Chiral Rabi model with a Kerr term: lowest level of a sector

A doublet (σz = ±1, σ₊ = σ₋† = |↑⟩⟨↓|) couples to untruncated oscillators a and b. In units of a's quantum,
H = a†a + b†b + 0.1σz + 0.25a†²a² + 0.6(aσ₊ + a†σ₋) + 0.6(b†σ₊ + bσ₋).
Enclose the lowest energy E among the states that H connects to |0,2,↓⟩ (no quanta in a, two in b).

Bounds, which may include a small safety margin, are rounded outwards (lower ones down, upper ones up). Gaps, misses and percentage errors come from the printed numbers.

aσ₊ annihilates |0,2,↓⟩, and b†σ₊ and a†σ₋ alternately generate |0,2,↓⟩, |0,3,↑⟩, |1,3,↓⟩, |1,4,↑⟩, |2,4,↓⟩, …. In this chain d(n) = ⟨n|H|n⟩ and β(n) = ⟨n−1|H|n⟩², counting sites from 0.
|j,j+2,↓⟩: d(2j) = j + (j+2) − 0.1 + 0.25j(j−1) = 0.25j² + 1.75j + 1.9, β(2j) = 0.36j.
|j,j+3,↑⟩: d(2j+1) = j + (j+3) + 0.1 + 0.25j(j−1) = 0.25j² + 1.75j + 3.1, β(2j+1) = 0.36(j+3).
Thus d = 1.9, 3.1, 3.9, 5.1, 6.4, 7.6, 9.4, 10.6, … and β = 0, 1.08, 0.36, 1.44, 0.72, 1.8, 1.08, 2.16, ….

For any weight q > 0, a link can lower the energy by at most qψ(n)² + (β/q)ψ(n−1)², by a completed square. So H ≥ diag R, with R(n) = d(n) − q(n) − β(n+1)/q(n+1) and q(0) = 0. The weights q(2j) = j and q(2j+1) = 0.5(j+3) give
R(2j) = 0.25j² + 1.75j + 1.9 − j − 0.72 = 0.25j² + 0.75j + 1.18,
R(2j+1) = 0.25j² + 1.75j + 3.1 − 0.5(j+3) − 0.36 = 0.25j² + 1.25j + 1.24.
So R = 1.18, 1.24, 2.18, 2.74, 3.68, … and E ≥ R(0) = 1.18.

Now keep sites 0 to 4 exact. For the tail, q(2j) = 2j and q(2j+1) = 0.9(j+3) give
R(2j) = 0.25j² + 1.75j + 1.9 − 2j − 0.4 = 0.25j² − 0.25j + 1.5,
R(2j+1) = 0.25j² + 1.75j + 3.1 − 0.9(j+3) − 0.18 = 0.25j² + 0.85j + 0.22.
Beyond site 4, R(n) ≥ R(5) = 2.92 ≥ x = 1.257, so there the pivots of H − x, eliminated inwards by p(n) = d(n) − x − β(n+1)/p(n+1), are at least q(n). From q(5) = 4.5, rounding down:
p(4): 5.143 − 1.8/4.5 → 4.743
p(3): 3.843 − 0.72/4.743 → 3.691
p(2): 2.643 − 1.44/3.691 → 2.252
p(1): 1.843 − 0.36/2.252 → 1.683
p(0): 0.643 − 1.08/1.683 → 0.001
All are positive, so E ≥ 1.257. The state ψ = (20, −12, 3, −1) has Σψ² = 554 and Σdψ² = 760 + 446.4 + 35.1 + 5.1 = 1246.6, and the links subtract 2(240√1.08 + 36√0.36 + 3√1.44) ≥ 549.23, so ⟨H⟩ ≤ (1246.6 − 549.23)/554 ≤ 1.259.

The coupling lowers the level by S = d(0) − E ≈ 0.642. Each row is a separate certificate, whose pivots keep more digits than the worked ones.
last site kept | lower (pivots) | upper (chain cut there) | gap/S | time
1 | 1.252 | 1.301 | 0.076 | 4 ms
2 | 1.2577 | 1.2644 | 0.010 | 3 ms
3 | 1.25791 | 1.25827 | 5.6e-4 | 4 ms
4 | 1.257968 | 1.257993 | 3.9e-5 | 4 ms
5 | 1.25797522 | 1.25797574 | 8.1e-7 | 4 ms
6 | 1.257975344 | 1.257975365 | 3.3e-8 | 4 ms

The bound 1.18 misses by 12% of S, of which 50% is ⟨R⟩ − R(0) and 50% the dropped squares. Uncertified, ⟨a†a⟩ ≈ 0.0213, ⟨b†b⟩ ≈ 2.29 and ⟨σz⟩ ≈ −0.455.

Second-order perturbation theory about site 0 gives 1.9 − 1.08/1.2 ≈ 1.000, which is too low by 40% of S. Fourth order adds (1.08/1.2²)(1.08/1.2 − 0.36/2) ≈ 0.540, and the sum, 1.540, is too high by 44% of S.

With the couplings scaled by λ, new round weights, and the miss and S taken from each row's upper bound:
λ | bound from the least R | E | its miss/S
0.25 | 1.84375 | [1.84570, 1.84571] | 3.6%
0.5 | 1.6750 | [1.7008, 1.7009] | 13%
1.5 | 0.604 | [0.713, 0.714] | 9.3%
2 | −0.020 | [0.109, 0.110] | 7.3%
3 | −1.520 | [−1.235, −1.234] | 9.1%